Building Bazley's bound for ¹A′, ³A′ and ³A″ in He₂H³⁺ (triangle with sides R and 3R/2 at 120°, R = 1.25 bohr)

Two electrons move in the continuum around fixed nuclei: He(1) is a distance R from H and He(2) is 3R/2 from it, at an angle of 120°, where R = 1.25. In atomic units Ĥ = h₁ + h₂ + 1/r₁₂, with h = −∇²/2 − 2/r_He(1) − 1/r_H − 2/r_He(2). Energies omit the nuclear repulsion, 2/1.25 + 2/1.875 + 4/2.724 ≈ 4.135. The point group is Cs, with He(1) at (1.30, 0, 0), H at (0.22, −0.63, 0) and He(2) at (−1.41, 0.31, 0). In each of the sectors ¹A′ (totally symmetric), ³A′ and ³A″ (transforming like z), the levels are E₀ ≤ E₁ ≤ …, with each multiplet counted once. Which configurations carry the lower bound on E₀?

Bounds are rounded outwards (lower ones down, upper ones up), and M's diagonal is rounded up with a margin. Gaps and percentages come from the printed numbers.

The states of h below −0.9 are counted by the eigenvalues above 1 of its Birman–Schwinger kernel. Expanding that in 1518 Sturmians, with a bound on the rest, shows that eigenvalue number 16 is at most 0.972, so there are only 15: 11×a′ + 4×a″. Gaussian orbitals |i⟩ approximate those, and 8×a′ + 4×a″ more, marked °, allow for correlation. Bounds on their residuals prove h ≥ Σ eᵢ|i⟩⟨i| − 0.9(1 − P), where P projects on all 27. These are the main ones used below, with their radius about the centre of charge, their mean inverse distance from each kind of centre (which shows where they sit) and their e:

orbital | √⟨r²⟩ | ⟨1/r_He(1)⟩ | ⟨1/r_H⟩ | ⟨1/r_He(2)⟩ | e
1a′ | 1.36 | 1.72 | 0.98 | 0.52 | −3.653
2a′ | 1.58 | 0.60 | 0.59 | 1.82 | −3.274
3a′ | 1.53 | 0.89 | 1.20 | 0.66 | −2.235
1a″ | 1.93 | 0.58 | 0.63 | 0.49 | −1.807
4a′ | 1.9 | 0.63 | 0.60 | 0.57 | −1.780
5a′ | 2.7 | 0.53 | 0.49 | 0.38 | −1.463
2a″ | 2.5 | 0.48 | 0.46 | 0.53 | −1.351
7a′ | 3.2 | 0.38 | 0.36 | 0.52 | −1.275
4a″ | 3.9 | 0.33 | 0.35 | 0.30 | −0.962
13a′° | 2.6 | 0.78 | 0.70 | 0.55 | −0.710
15a′° | 2.9 | 0.66 | 0.53 | 0.81 | −0.524
8a″° | 3.0 | 0.57 | 0.65 | 0.46 | −0.353

Without repulsion a configuration has its bare energy, the sum of its e. A state with an electron outside P is only known to lie above −3.653 − 0.9 = −4.553, a ceiling on every bound from these orbitals. Bazley's projection restores part of the repulsion: by Cauchy–Schwarz, 1/r₁₂ is at least the operator that is (Q r₁₂ Q)⁻¹ on a set Q of configurations and 0 elsewhere, so that replacement lowers every level. A bound is set either by an eigenvalue of the matrix inside Q or by something left outside. Q starts from the lowest configuration. Each later step adds the lowest one outside if that holds the bound down, and otherwise the one that gains most at that step. The first few give a certificate: with their bare energies D on a diagonal and a rounded matrix M ≥ Q r₁₂ Q, completing squares in D + M⁻¹ − x leaves as many negative ones as there are eigenvalues below x. That is done with the exact M⁻¹ and shown rounded, without terms under 0.0005, and rounding M and x can leave it a little below the table's row for the same configurations. The conclusions use each table's last row, and not these short certificates.

¹A′ has 19·20/2 (a′⊗a′) + 8·9/2 (a″⊗a″) = 226 configurations. From above, 256 correlated Gaussians give −6.5802, which leaves 0.7258 to recover from bare (1a′)².

added to Q | its bare energy | bound set by | E₀ ≥ | recovered
(1a′)² | −3.653 − 3.653 = −7.306 | 1a′ 2a′ | −6.927 | 52.2%
1a′ 2a′ | −3.653 − 3.274 = −6.927 | Q's matrix | −6.631 | 93.0%
1a′ 5a′ | −3.653 − 1.463 = −5.116 | Q's matrix | −6.624 | 94.0%
1a′ 13a′° | −3.653 − 0.710 = −4.363 | Q's matrix | −6.618 | 94.8%
(2a′)² | −3.274 − 3.274 = −6.548 | Q's matrix | −6.614 | 95.3%
2a′ 3a′ | −3.274 − 2.235 = −5.509 | Q's matrix | −6.612 | 95.6%
(3a′)² | −2.235 − 2.235 = −4.470 | Q's matrix | −6.611 | 95.8%
all 226 |  | Q's matrix | −6.594 | 98.1%

For the first three, with x = −6.625:

rows of M | rows of M⁻¹, to four decimals | diagonal of D + M⁻¹ − x
1.328  −0.456  −0.269 | 0.8330  0.1849  0.0816 | 0.1520
−0.456  2.034  0.046 | 0.1849  0.5329  0.0096 | 0.2309
−0.269  0.046  2.641 | 0.0816  0.0096  0.3868 | 1.8958

The quadratic form is about 1.896(v₃ + 0.043v₁ + 0.005v₂)² + 0.231(v₂ + 0.799v₁)² + 0.0011v₁². Outside Q nothing is below (2a′)² at −6.548, so E₀ ≥ −6.625, against the table's −6.624. Ignoring everything outside Q, (1a′)² alone, with its own ⟨r₁₂⟩, would give the false −7.306 + 1/1.326 ≈ −6.552. Using only M's diagonal would give −6.553, which is 0.0272 above the upper bound.

³A′ has 19·18/2 (a′⊗a′) + 8·7/2 (a″⊗a″) = 199 configurations. From above, 256 correlated Gaussians give −6.5076, which leaves 0.4194 to recover from bare 1a′ 2a′.

added to Q | its bare energy | bound set by | E₀ ≥ | recovered
1a′ 2a′ | −3.653 − 3.274 = −6.927 | Q's matrix | −6.538 | 92.8%
2a′ 3a′ | −3.274 − 2.235 = −5.509 | Q's matrix | −6.532 | 94.2%
2a′ 4a′ | −3.274 − 1.780 = −5.054 | Q's matrix | −6.528 | 95.1%
1a′ 7a′ | −3.653 − 1.275 = −4.928 | Q's matrix | −6.526 | 95.6%
1a′ 15a′° | −3.653 − 0.524 = −4.177 | Q's matrix | −6.523 | 96.3%
1a′ 3a′ | −3.653 − 2.235 = −5.888 | Q's matrix | −6.522 | 96.6%
2a′ 5a′ | −3.274 − 1.463 = −4.737 | Q's matrix | −6.521 | 96.8%
all 199 |  | Q's matrix | −6.514 | 98.5%

For the first three, with x = −6.53:

rows of M | rows of M⁻¹, to four decimals | diagonal of D + M⁻¹ − x
2.58  −0.38  −0.26 | 0.4020  0.0669  0.0447 | 0.0050
−0.38  2.31  −0.04 | 0.0669  0.4442  0.0146 | 1.4652
−0.26  −0.04  2.40 | 0.0447  0.0146  0.4217 | 1.8977

The quadratic form is about 1.898(v₃ + 0.024v₁ + 0.008v₂)² + 1.465(v₂ + 0.045v₁)² + 0.0009v₁². Outside Q nothing is below 1a′ 3a′ at −5.888, so E₀ ≥ −6.53, against the table's −6.528.

³A″ has 19·8 (a′⊗a″) = 152 configurations. From above, 256 correlated Gaussians give −4.9710, which leaves 0.4890 to recover from bare 1a′ 1a″.

added to Q | its bare energy | bound set by | E₀ ≥ | recovered
1a′ 1a″ | −3.653 − 1.807 = −5.460 | 2a′ 1a″ | −5.081 | 77.5%
2a′ 1a″ | −3.274 − 1.807 = −5.081 | Q's matrix | −5.010 | 92.0%
1a′ 4a″ | −3.653 − 0.962 = −4.615 | 1a′ 2a″ | −5.004 | 93.3%
1a′ 2a″ | −3.653 − 1.351 = −5.004 | Q's matrix | −5.004 | 93.3%
1a′ 8a″° | −3.653 − 0.353 = −4.006 | Q's matrix | −4.999 | 94.3%
1a″ 5a′ | −1.807 − 1.463 = −3.270 | Q's matrix | −4.995 | 95.1%
2a′ 2a″ | −3.274 − 1.351 = −4.625 | Q's matrix | −4.992 | 95.7%
all 152 |  | Q's matrix | −4.978 | 98.6%

For the first three, with x = −5.008:

rows of M | rows of M⁻¹, to four decimals | diagonal of D + M⁻¹ − x
2.24  −0.07  −0.44 | 0.4572  0.0131  0.0529 | 0.0052
−0.07  2.44  0.00 | 0.0131  0.4102  0.0015 | 0.3372
−0.44  0.00  3.80 | 0.0529  0.0015  0.2693 | 0.6623

The quadratic form is about 0.662(v₃ + 0.080v₁ + 0.002v₂)² + 0.337(v₂ + 0.039v₁)² + 0.0005v₁². Outside Q nothing is below 1a′ 2a″ at −5.004, so E₀ ≥ −5.008, against the table's −5.004.

Taking out of the full Q every configuration with an orbital of one symmetry lowers the bounds by:

orbitals | ¹A′ | ³A′ | ³A″
a′ | 0.712 (to bare (1a′)²) | 0.413 (to bare 1a′ 2a′) | 0.482 (to bare 1a′ 1a″)
a″ | 0.003 | 0.001 | 0.482 (to bare 1a′ 1a″)

The full bounds took 11 s. In the vector that attains each (uncertified), the slack comes from the projected repulsion and from replacing h by e. Those two parts reach from the unrounded bound up to that vector's own true energy, and so need not add up to the gap to the Gaussians' upper bound. That gap is also given relative to the ionization energy (the ion's ground energy, from a separate trial function, less this level's upper bound: −3.652 + 6.580 = 2.928 for ¹A′, −3.652 + 6.507 = 2.855 for ³A′, −3.652 + 4.971 = 1.319 for ³A″).

sector | leading weights | true − projected repulsion | ⟨h₁ + h₂⟩ − bare | gap
¹A′ | (1a′)² 0.528, 1a′ 2a′ 0.414, (2a′)² 0.051 | 0.5149 − 0.5036 = 0.0113 | 0.0047 | 0.0138 (0.47%)
³A′ | 1a′ 2a′ 0.994, 2a′ 3a′ 0.0024, 1a′ 3a′ 0.0010 | 0.4060 − 0.4046 = 0.0014 | 0.0052 | 0.0064 (0.22%)
³A″ | 1a′ 1a″ 0.949, 1a′ 2a″ 0.028, 1a′ 4a″ 0.011 | 0.4518 − 0.4476 = 0.0042 | 0.0035 | 0.0070 (0.53%)